Lower bounds from smaller clusters, for t π⁺ p̄ π⁻

Four point charges move in continuous three-dimensional space, with H = Σ pᵢ²/2mᵢ + Σᵢ<ⱼ qᵢqⱼ/rᵢⱼ and ħ = 1. Particles 1 to 4 are t, p̄, π⁺, π⁻, with charges +1, −1, +1, −1 and masses 26.58, 8.88, 1.321, 1.321 in muon masses, so that energies are in muonic hartree. Only Coulomb forces act, and nothing decays. E is the bottom of the spectrum, at zero total momentum. Labels such as 12 name groups of particles. Bound E by splitting H.

Bounds are rounded outwards (lower ones down, upper ones up), with each ν in the sums over pairs rounded down. Gaps, and percentages of them, come from the printed numbers.

If H is split into pieces, E is at least the sum of their ground energies. An attraction −g/r with kinetic energy νk²/2, where the momentum k is conjugate to the separation, has the ground energy −g²/(2ν). An isolated pair has ν = 1/mᵢ + 1/mⱼ:
attracting pairs | g | ν | energy alone
12 | 1 | 1/26.58 + 1/8.88 | −3.328
14 | 1 | 1/26.58 + 1/1.321 | −0.6292
23 | 1 | 1/8.88 + 1/1.321 | −0.5750
34 | 1 | 1/1.321 + 1/1.321 | −0.3303

Drop the repulsions (13, 24) and divide each particle's kinetic energy equally among its attractions. Rounded down, the pairs get ν₁₂ = 0.07511; ν₁₄ = 0.3973; ν₂₃ = 0.4348; ν₃₄ = 0.7570, so E ≥ −½[1/0.07511 + 1/0.3973 + 1/0.4348 + 1/0.7570] ≥ −9.726. Better, particle 1 gives all to 12; 2 gives all to 12; 3 gives 0.67 to 23 and 0.33 to 34; 4 gives 0.67 to 14 and 0.33 to 34. Then ν₁₂ = 0.1502; ν₁₄ = ν₂₃ = 0.5071; ν₃₄ = 0.4996, and E ≥ −½[1/0.1502 + 2 × 1/0.5071 + 1/0.4996] ≥ −6.302.

At zero total momentum p₁ can be eliminated, and any combination Σcₙpₙ with cⱼ − cᵢ = 1 (and c₁ = 0) is conjugate to the separation of i and j. A semidefinite program picks
k₁₂ = p₂ + 0.38p₃ + 0.23p₄, ν₁₂ = 0.1483
k₁₄ = 0.02p₂ + 0.19p₃ + p₄, ν₁₄ = 0.584
k₂₃ = −0.04p₂ + 0.96p₃ + 0.17p₄, ν₂₃ = 0.598
k₃₄ = −0.01p₂ − 0.51p₃ + 0.49p₄, ν₃₄ = 0.749
To three decimals, Σνk² is 0.15p₂² + 0.788p₃² + 0.789p₄² + 0.079p₂·p₃ + 0.076p₂·p₄ + 0.069p₃·p₄, and twice the kinetic energy is 0.15p₂² + 0.795p₃² + 0.795p₄² + 0.075p₂·p₃ + 0.075p₂·p₄ + 0.075p₃·p₄. Unrounded, the latter minus the former is positive semidefinite. So E ≥ −½[1/0.1483 + 1/0.584 + 1/0.598 + 1/0.749] ≥ −5.732.

A triple can also keep part of a repulsion. Each takes a positive part of the kinetic form, which fixes its three ν (rounded here, with their shares of the isolated values; the rest of each is spent in triples that lack that pair). Its energy is at least inf (hφ)/φ for its Hamiltonian h and any φ > 0 (Barta). Here log φ is a polynomial of 255 terms in compactified distances, and Bernstein expansions verify the infimum. With optimized shares:
124: potential −0.48/r₁₂ − 0.89/r₁₄ + 0.87/r₂₄, with ν₁₂ = 0.07211 (48%), ν₁₄ = 0.27039 (34%), ν₂₄ = 0.18807 (22%). Its pair 12 alone would have −1.598, and the triple is above −1.6039.
123: potential −0.52/r₁₂ − 0.88/r₂₃ + 0.89/r₁₃, with ν₁₂ = 0.07812 (52%), ν₂₃ = 0.24115 (28%), ν₁₃ = 0.08387 (11%). Its pair 12 alone would have −1.731, and the triple is above −1.7347.
234: potential −0.12/r₂₃ − 0.51/r₃₄ + 0.13/r₂₄, with ν₂₃ = 0.2875 (33%), ν₃₄ = 0.7721 (51%), ν₂₄ = 0.1508 (17%). Its pair 34 alone would have −0.1684, and the triple is above −0.1687.
134: potential −0.11/r₁₄ − 0.49/r₃₄ + 0.11/r₁₃, with ν₁₄ = 0.2895 (36%), ν₃₄ = 0.7419 (49%), ν₁₃ = 0.1530 (19%). Its pair 34 alone would have −0.1618, and the triple is above −0.1627.
So E ≥ −1.6039 − 1.7347 − 0.1687 − 0.1627 ≥ −3.670.

Alternatively, keep all six forces. At each distance R of its nuclei, a hydrogen molecule's electrons lie above the clamped curve W(R), which includes 1/R and is bounded below separately. Let −ε(s) be the resulting lower bound on the nuclear motion sk²/2 + W, so that ε(0) = 1.1746. Let 2 and 4 play the molecule's electrons, with an inverse mass of at least a = 0.1126, and keep only the relative motion of 1 and 3, whose inverse masses, rounded down, add up to ν = 0.79462. Scaling gives s = ν/a ≥ 7, and E ≥ −ε/a = −1.0118/0.1126 ≥ −8.986. Better, give a share θ of the whole potential to this molecule, with a = 0.1126, and the rest to a second, of opposite charges, in which 1 and 3 play the electrons, with inverse mass b = 0.03762. What is left lets the nuclei vibrate with s = (0.79462 − 2b)/a ≥ 6.3 and (0.8696 − 2a)/b ≥ 17. So E ≥ −1.0118θ²/a − 1.0118(1 − θ)²/b, whose maximum, near θ = 0.750, is at least −6.736. The value ε = 1.0118 isn't set by the well, but is all that is proved about W beyond R = 170.

From above, the separately calculated fragments 12 + 34 give E ≤ −3.658, which 200 correlated Gaussians don't improve. Relative to that energy:
pieces | E ≥ | gap | seconds
pairs, equal shares | −9.726 | 166% | –
pairs, tuned shares | −6.302 | 72% | –
pairs, mixed momenta | −5.732 | 57% | 0.07
triples | −3.670 | 0.33% | 130
one hydrogen molecule | −8.986 | 146% | –
two hydrogen molecules | −6.736 | 84% | –
Thus −3.670 ≤ E ≤ −3.658, from the row for triples. Triples close 99% of the gap that pairs leave.

The rest is uncertified. The triples' own trial energies add up to −3.658, so all of their gap could come from bounding them, and not from the splitting. With the repulsions dropped, the best triples would give about −5.62. The last column is the loss, relative to |E|, of the best splitting without that triple and its copies.
triple | loss without it
124 | 13%
123 | 13%
234 | under 0.5%
134 | under 0.5%